The dipole moment μ_z of cyanogen iodide from density matrices under an energy cap

Cyanogen iodide, ICN, is linear, in the order I–C–N along z. It has I–C = 2.01 Å and C–N = 1.16 Å. Ĥ is the Coulomb Hamiltonian of 10 electrons (28 more are frozen) in 8 orbitals: 9σ² 3π⁴ 4π⁴ of Hartree–Fock (RHF) in def2-TZVP (whose core potential replaces a further 28 electrons, not counted in the labels), and the span of their 3 most occupied MP2 natural virtuals. Its rounded integrals define a finite-basis problem, not the continuum one. Energies are in mEh, with totals counted from E(RHF) = −388.981 Eh. The Fock levels are 9σ −563, 3π −521, 4π −413, 5π 296 and 10σ 703. Percentages are uncertified weights of vectors in excitations i → a of the RHF determinant (only the largest are listed).

ψ is the lowest of 326 ¹A₁ states (in C₂v), and A is the dipole moment μ_z, Σqz over all charges q, about the centre of nuclear charge (in D). Operators are projected on these states. Enclose ⟨A⟩ in ψ by semidefinite programs over the 337 elements of the one- and two-electron density matrices, given the electron number N, the spin S and an upper bound U on the energy. Bounds are rounded outwards. Widths are taken from the printed bounds; other table entries, intermediate steps and diagnostics use unrounded values.

The one-electron matrix of A has the rounded eigenvalues −12.67 (×2), −11.71, −7.47, −7.06 (×2), 2.6 (×2), and the frozen electrons add 48.02. Filling the unrounded ones from either end with 5 pairs gives A₋ = −55.2 ≤ A ≤ A₊ = 15.3. Shell by shell, RHF gives 48.015 (frozen electrons) − 2×10.272 (9σ) − 4×7.556 (3π) − 4×0.297 (4π) ≈ −3.94. Every state has ⟨O†O⟩ ≥ 0 for O ~ aa (D), a†a† (Q) and a†a (G), and ⟨O†O + OO†⟩ ≥ 0 for aaa (T1) and a†aa (T2). For O ~ a†a that keep its spin and spatial symmetry, the eigenstate ψ also obeys 7 Brillouin equations ⟨[Ĥ, O]⟩ = 0 (B) and, being the lowest, stability, ⟨[O†, [Ĥ, O]]⟩ ≥ 0 (St). So ⟨A⟩ lies between the extremes of A over all density matrices that pass these tests and have ⟨Ĥ⟩ ≤ U; no gap is needed. With U = −97.79, from full CI, verified dual solutions give these intervals, whose widths are in units of 0.0973, the distance from RHF's −3.9380 to the uncertified true −3.8407:
conditions | largest block | seconds | energy ≥ | ⟨A⟩ | width
D and occupations ≤ 2 | 15 | 0.13 | −4700 | [−47.2, 14.3] | 630
DQ | 15 | 0.16 | −520 | [−16.6, 2.4] | 200
DQG | 22 | 0.40 | −102.0 | [−4.8, −2.9] | 20
DQG + B | 22 | 0.44 | −102.0 | [−4.09, −3.63] | 4.7
DQG + T1 + T2 | 144 | 7.2 | −98.47 | [−4.21, −3.47] | 7.6
DQG + T1 + T2 + B | 144 | 10 | −98.47 | [−3.93, −3.76] | 1.7

B removes 76% of the DQG width. It cannot raise the energy bound, since the relaxed set is closed under orbital rotations. T1 and T2 take the distance from that bound to U from 4.21 to 0.68, for which a square-root law predicts a width of 1.9×√(0.68/4.21) ≈ 0.76; it is 0.74. Keeping occupations between 0 and 2, DQG + B gives [−4.20, −3.53] without D, [−4.8, −3.5] without Q and [−12.5, −0.7] without G.

On states of this N and S, with the squares O†O sorted by O's spin, the DQG certificates read, with rounded multipliers, A + 4.8 ⪰ 0.119(U − Ĥ) + squares, whose mean in ψ includes 75% from singlet G, 11% from triplet G and 6.3% from triplet Q; and −2.9 − A ⪰ 0.102(U − Ĥ) + squares, whose mean in ψ includes 74% from singlet G, 11% from triplet G and 6.0% from triplet Q. DQG's extreme one-electron density matrices (uncertified) differ most in:
element | of A | at the minimum | in ψ | at the maximum
4π–5π | 2.96 | −0.072 | −0.002 | 0.064
9σ–10σ | 2.01 | 0.003 | 0.010 | 0.020
3π–5π | 1.66 | −0.004 | −0.003 | 0.008
3π (one orbital) | −7.56 | 1.956 | 1.957 | 1.951
The minimum has |⟨[Ĥ, O]⟩| = 100 for the rotation of 4π into 5π, and a violated doublet T2 condition, led by a†(9σ) a(9σ) a(5π). The maximum has |⟨[Ĥ, O]⟩| = 100 for the rotation of 4π into 5π, and a violated doublet T2 condition, led by a†(9σ) a(9σ) a(5π).

Looser caps give these intervals, beside the extremes over genuine states under the same cap:
cap U | all ¹A₁ states (uncertified) | DQG | DQG + B | DQG + B + St
none | – | [−55.2, 15.3] | [−54.2, 13.5] | [−34.8, 2.8]
0 (RHF) | [−9.2, −0.005] | [−9.4, 0.1] | [−6.5, −2.6] | [−6.5, −2.6]
−92.2 (CISD) | [−4.9, −2.8] | [−5.4, −2.5] | [−4.28, −3.52] | [−4.28, −3.53]
−97.79 (full CI) | [−3.887, −3.795] | [−4.8, −2.9] | [−4.09, −3.63] | [−4.09, −3.63]

Under the RHF and CISD caps, DQG + B gives a narrower interval than perfect knowledge of which density matrices belong to states would. With no cap, B and St leave 53% of DQG's interval, and B alone 96%. ⟨A⟩ is negative, as DQG is the first to prove, so that the N end is the negative one.